3-state Potts model on the cation lattice of the Th₃P₄ structure type, with J₁, J₂, J₃ and J₄

The infinite cation lattice of the Th₃P₄ structure type has sites (1,0,−2), (−2,1,0), (2,3,0), (0,−2,1), (3,0,2), (0,2,3), repeated with periods (4,4,4), (4,−4,4) and (−4,4,4), with metric R² = x² + y² + z². Each site has one of 3 colours s, and H = Σ J δ(sᵢ, sⱼ), counting each pair once, with couplings labelled by symmetry class.

class | R² | example | pairs per site
1 | 14 | (−2,1,0) to (0,−2,1) | 4
2 | 20 | (−2,1,0) to (2,3,0) | 2
3 | 30 | (−2,1,0) to (3,0,2) | 4
4 | 46 | (6,1,0) to (0,−2,1) | 4

Bound the ground-state energy per site, E₀, for (J₁, J₂, J₃, J₄) = (−12, 6, 1, 3), (−8, 1, 7, 7) and (20, 9, −10, −3).

With spatial averages P = ⟨δ(sᵢ, sⱼ)⟩, the energy per site is E = 4J₁P₁ + 2J₂P₂ + 4J₃P₃ + 4J₄P₄. An inequality that holds in every state of a small cluster can be averaged over all the cluster's symmetry images. That makes it a linear constraint on these moments in any configuration, periodic or not. Below, a, b, c, … are the values on a cluster's sites, in order, and brackets give the classes of their pairs. Each step adds a constraint that the last optimum violates, and minimizes E again. The steps were picked from a wider search, with the final certificate known.

For (−12, 6, 1, 3), E = −48P₁ + 12P₂ + 4P₃ + 12P₄. Term by term, E ≥ −48 at the moments (P₁, P₂, P₃, P₄) = (1, 0, 0, 0).
On the triangle a (6,1,0), b (0,−2,1), c (3,0,2) [ac, bc in class 1; ab in 4], weights 1, 1, −1 give ⟨Σ N²⟩ = 3 − 4P₁ + 2P₄ ≥ 1, or L₁ = 1 − 2P₁ + P₄ ≥ 0. Here N is the total weight of the sites of one colour, and 3 integers with a given sum have the least Σ N² when as equal as possible. It was −1 at the last optimum; now linear programming gives E ≥ −36 at (1, 0, 0, 1).
On the triangle a (1,0,−2), b (−2,1,0), c (2,3,0) [ab, ac in 1; bc in 2], weights −1, 1, 1 give ⟨Σ N²⟩ = 3 − 4P₁ + 2P₂ ≥ 1, or L₂ = 1 − 2P₁ + P₂ ≥ 0. It was −1; now E ≥ −24 at (1, 1, 0, 1).
On (−2,1,0), (0,−2,1), (3,0,2) [ab, bc in 1; ac in 3], weights 1, −1, 1 give ⟨Σ N²⟩ = 3 − 4P₁ + 2P₃ ≥ 1, or L₃ = 1 − 2P₁ + P₃ ≥ 0. It was −1, but (1/2, 0, 0, 0) still reaches −24.
On the tetrahedron a (6,1,0), b (0,−2,1), c (3,0,2), d (0,2,3) [ac, bc, cd in 1; bd in 2; ab, ad in 4], weights 1, 1, −1, 1 give ⟨Σ N²⟩ = 4 − 6P₁ + 2P₂ + 4P₄ ≥ 1+1, or L₄ = 1 − 3P₁ + P₂ + 2P₄ ≥ 0. It was −1/2; now E ≥ −68/3 at (2/3, 1/3, 1/3, 1/3).
On a (1,0,−2), b (4,−2,−1), c (2,3,0), d (0,−2,1), e (3,0,2) [ab, ac, ad, be, ce, de in 1; ae, bd in 2; bc, cd in 3], weights −1, 1, 1, 1, −1 give ⟨Σ N²⟩ = 5 − 12P₁ + 4P₂ + 4P₃ ≥ 1, or L₅ = 1 − 3P₁ + P₂ + P₃ ≥ 0. It was −1/3; now E ≥ −64/3 at (2/3, 1/3, 2/3, 1/3).
On a (1,0,−2), b (−2,1,0), c (2,3,0), d (0,6,1), e (3,0,2) [ab, ac, cd, ce in 1; ae, bc in 2; bd, be in 3; ad, de in 4], weights 1, −1, −1, 1, 1 give ⟨Σ N²⟩ = 5 − 8P₁ + 4P₂ − 4P₃ + 4P₄ ≥ 1, or L₆ = 1 − 2P₁ + P₂ − P₃ + P₄ ≥ 0. It was −1/3; now E ≥ −20 at (1, 1, 1, 1).
The certificate is E + 20 = 8L₁ + 8L₅ + 4L₆, in which no term is negative. From above, a search of periodic cells suggests colour 1 everywhere. Per cell 24 of 24, 12 of 12, 24 of 24 and 24 of 24 pairs are alike, which matches the optimum, so E₀ = −20.
Relative to the ordering energy (a uniformly random configuration’s energy minus this one’s), −20/3 + 20 = 40/3, the gap went 210%, 120%, 30%, 30%, 20%, 10%, 0, and dropping one constraint reopens it to 15% (L₁), 20% (L₅) or 10% (L₆). For general couplings the multipliers are (4J₄ − 4J₁ − 6J₂)/3 on L₁, (−4J₁ − 8J₄)/3 on L₅, (4J₁ + 6J₂ + 8J₄)/3 on L₆ and (−8J₁ − 6J₂ − 12J₃ − 16J₄)/3 on (1 − P₃). Varying J₂ alone, the proof holds for 4 ≤ J₂ ≤ 6.

For (−8, 1, 7, 7), E = −32P₁ + 2P₂ + 28P₃ + 28P₄. With L₁ to L₆, E ≥ −15 at (1/2, 1/2, 0, 0).
On the tetrahedron a (1,0,−2), b (6,1,0), c (2,3,0), d (0,2,3) [ac, cd in 1; bc in 2; ab, ad in 3; bd in 4], weights 1, 1, −1, 1 give ⟨Σ N²⟩ = 4 − 4P₁ − 2P₂ + 4P₃ + 2P₄ ≥ 1+1, or L₇ = 1 − 2P₁ − P₂ + 2P₃ + P₄ ≥ 0. It was −1/2; now E ≥ −62/5 at (2/5, 1/5, 0, 0).
On the tetrahedron a (6,1,0), b (0,−2,1), c (0,2,3), d (6,−1,4) [ad, bc in 2; ab, ac, bd, cd in 4], unit weights give ⟨Σ N²⟩ = 4 + 4P₂ + 8P₄ ≥ 4+1+1, or L₈ = −1 + 2P₂ + 4P₄ ≥ 0. It was −3/5; now E ≥ −127/13 at (11/26, 7/26, 0, 3/26).
On the tetrahedron a (4,2,−3), b (−2,1,0), c (0,6,1), d (3,0,2) [ad, bc, bd in 3; ab, cd in 4; ac in a further class 5, with R² = 48], unit weights give ⟨Σ N²⟩ = 4 + 6P₃ + 4P₄ + 2P₅ ≥ 4+1+1, or −1 + 3P₃ + 2P₄ + P₅ ≥ 0. On a (4,2,−3), b (−2,1,0), c (2,3,0), d (0,−2,1), e (3,0,2) [ac, bd, ce, de in 1; bc in 2; ae, be, cd in 3; ab in 4; ad in 5], weights 1, 1, −1, −1, 1 give ⟨Σ N²⟩ = 5 − 8P₁ − 2P₂ + 6P₃ + 2P₄ − 2P₅ ≥ 1, or 2 − 4P₁ − P₂ + 3P₃ + P₄ − P₅ ≥ 0. Adding these two cancels P₅ and leaves L₉ = 1 − 4P₁ − P₂ + 6P₃ + 3P₄ ≥ 0. It was −8/13; now E ≥ −8 at (1/2, 1/2, 1/4, 0).
The certificate is E + 8 = (2/3)L₁ + 4L₄ + (4/3)L₈ + (14/3)L₉. Take colour 1 where x + y + z ≡ 0 mod 3; colour 2 for 2; otherwise colour 3 (18-site cell). Per cell 36 of 72, 18 of 36, 18 of 72 and 0 of 72 pairs are alike, which matches the optimum, so E₀ = −8.
Relative to the ordering energy, 26/3 + 8 = 50/3, the gap went 42%, 26%, 11%, 0, and dropping one constraint reopens it to 2.3% (L₄), 6.7% (L₈) or 11% (L₉). Dropping just L₁ costs nothing. As P₁ = 1/2 − (1/3)L₄ + (1/6)L₈, any configuration within ε of E₀ has 1/2 − (1/12)ε ≤ P₁ ≤ 1/2 + (1/8)ε.

For (20, 9, −10, −3), E = 80P₁ + 18P₂ − 40P₃ − 12P₄. With L₁ to L₉, E ≥ −52 at (0, 0, 1, 1).
On (1,0,−2), (2,−5,0), (3,0,2) [ac in 2; ab, bc in 3], weights 1, −1, 1 give ⟨Σ N²⟩ = 3 + 2P₂ − 4P₃ ≥ 1, or L₁₀ = 1 + P₂ − 2P₃ ≥ 0. It was −1; now E ≥ −34 at (0, 1, 1, 1).
On (1,0,−2), (6,1,0), (0,−2,1) [ac in 1; ab in 3; bc in 4], weights 1, −1, 1 give ⟨Σ N²⟩ = 3 + 2P₁ − 2P₃ − 2P₄ ≥ 1, or L₁₁ = 1 + P₁ − P₃ − P₄ ≥ 0. It was −1; now E ≥ −26 at (0, 0, 1/2, 1/2).
On the tetrahedron a (1,0,−2), b (−1,4,−2), c (−2,1,0), d (2,3,0) [ac, ad, bc, bd in 1; ab, cd in 2], unit weights give ⟨Σ N²⟩ = 4 + 8P₁ + 4P₂ ≥ 4+1+1, or L₁₂ = −1 + 4P₁ + 2P₂ ≥ 0. It was −1; now E ≥ −24 at (0, 1/2, 3/4, 1/4).
On the tetrahedron a (−2,1,0), b (2,3,0), c (0,6,1), d (3,0,2) [bc, bd in 1; ab in 2; ac, ad in 3; cd in 4], weights −1, 1, 1, 1 give ⟨Σ N²⟩ = 4 + 4P₁ − 2P₂ − 4P₃ + 2P₄ ≥ 1+1, or L₁₃ = 1 + 2P₁ − P₂ − 2P₃ + P₄ ≥ 0. It was −3/4; now E ≥ −147/8 at (3/32, 5/16, 21/32, 7/16).
On a (2,5,−4), b (4,2,−3), c (1,0,−2), d (−1,4,−2), e (4,6,−1), f (−2,1,0), g (6,1,0), k (0,6,1), l (3,0,2), m (5,4,2), o (0,2,3), p (2,5,4), with [ab] for δ(a, b), add these lines, whose means follow the arrows:
  4([ae] + [cf] + [gl] + [kp]) + 2([ab] + [df] + [gm] + [op]) + [bc] + [dk] + [em] + [lo] → 28P₁
  [be] + [cd] + [ko] + [lm] − 4([cl] + [ek]) → −4P₂
  −([bd] + [bm] + [do] + [mo]) − 2([ac] + [ak] + [bl] + [cg] + [co] + [de] + [eg] + [ep] + [fk] + [fl] + [km] + [lp]) → −28P₃
  −2([ce] + [ck] + [el] + [kl]) → −8P₄
Over 3¹² states the least sum is −20, so L₁₄ = 5 + 7P₁ − P₂ − 7P₃ − 2P₄ ≥ 0. It was −1/8; now E ≥ −71/4 at (5/48, 7/24, 31/48, 11/24).
On a cluster of 12 sites, optimized weights (not listed), checked on all 3¹² states, give L₁₅ = 91 + 93P₁ + 5P₂ − 132P₃ − 39P₄ ≥ 0. It was −47/48; now E ≥ −7615/431 at (40/431, 271/862, 543/862, 399/862).
The certificate is E + 7615/431 = (280/431)L₁₁ + (4661/431)L₁₂ + (1744/431)L₁₄ + (36/431)L₁₅. Take colour 1 at (2,−3,−4), (4,2,−3), (−1,4,−2), (−4,−2,−1), (2,−5,0), (−10,1,0), (0,−2,1), (5,4,2), (0,2,3), (6,−1,4), (1,0,6), (3,0,10); colour 2 at (0,2,−5), (−4,2,−3), (−1,−4,−2), (1,0,−2), (4,6,−1), (6,1,0), (0,−10,1), (3,0,2), (−3,4,2), (−2,−1,4), (2,5,4), (2,3,8); otherwise colour 3, with periods (8,0,−8), (0,8,−8), (8,8,8) (36-site cell). Per cell 9 of 144, 27 of 72, 81 of 144 and 72 of 144 pairs are alike, and the moments are (1/16, 3/8, 9/16, 1/2), so −7615/431 ≤ E₀ ≤ −67/4. The gap, (1744/431)·(1/8) + (36/431)·(79/16) = 1583/1724, comes from L₁₄ = 1/8 and L₁₅ = 79/16. The search did not close it.
Relative to the ordering energy, 46/3 + 67/4 = 385/12, the gap went 110%, 54%, 29%, 23%, 5.1%, 3.1%, 2.9%, and dropping one constraint widens it to 3.6% (L₁₁), 29% (L₁₂), 4.1% (L₁₄) or 3.1% (L₁₅). The simpler choice of colour 1 where 4x + y + z ≡ 1, 11, 18, 21, 22, 23 mod 24; colour 2 for 2, 5, 6, 7, 9, 19; otherwise colour 3 (18-site cell) has moments (1/8, 1/4, 5/8, 3/8), so the certificate's nonzero terms are L₁₁ = 1/8, L₁₄ = 1/2 and L₁₅ = 27/4, and it lies (280/431)·(1/8) + (1744/431)·(1/2) + (36/431)·(27/4) = 1150/431 above the lower bound.

The searches whose results were kept took 1 s.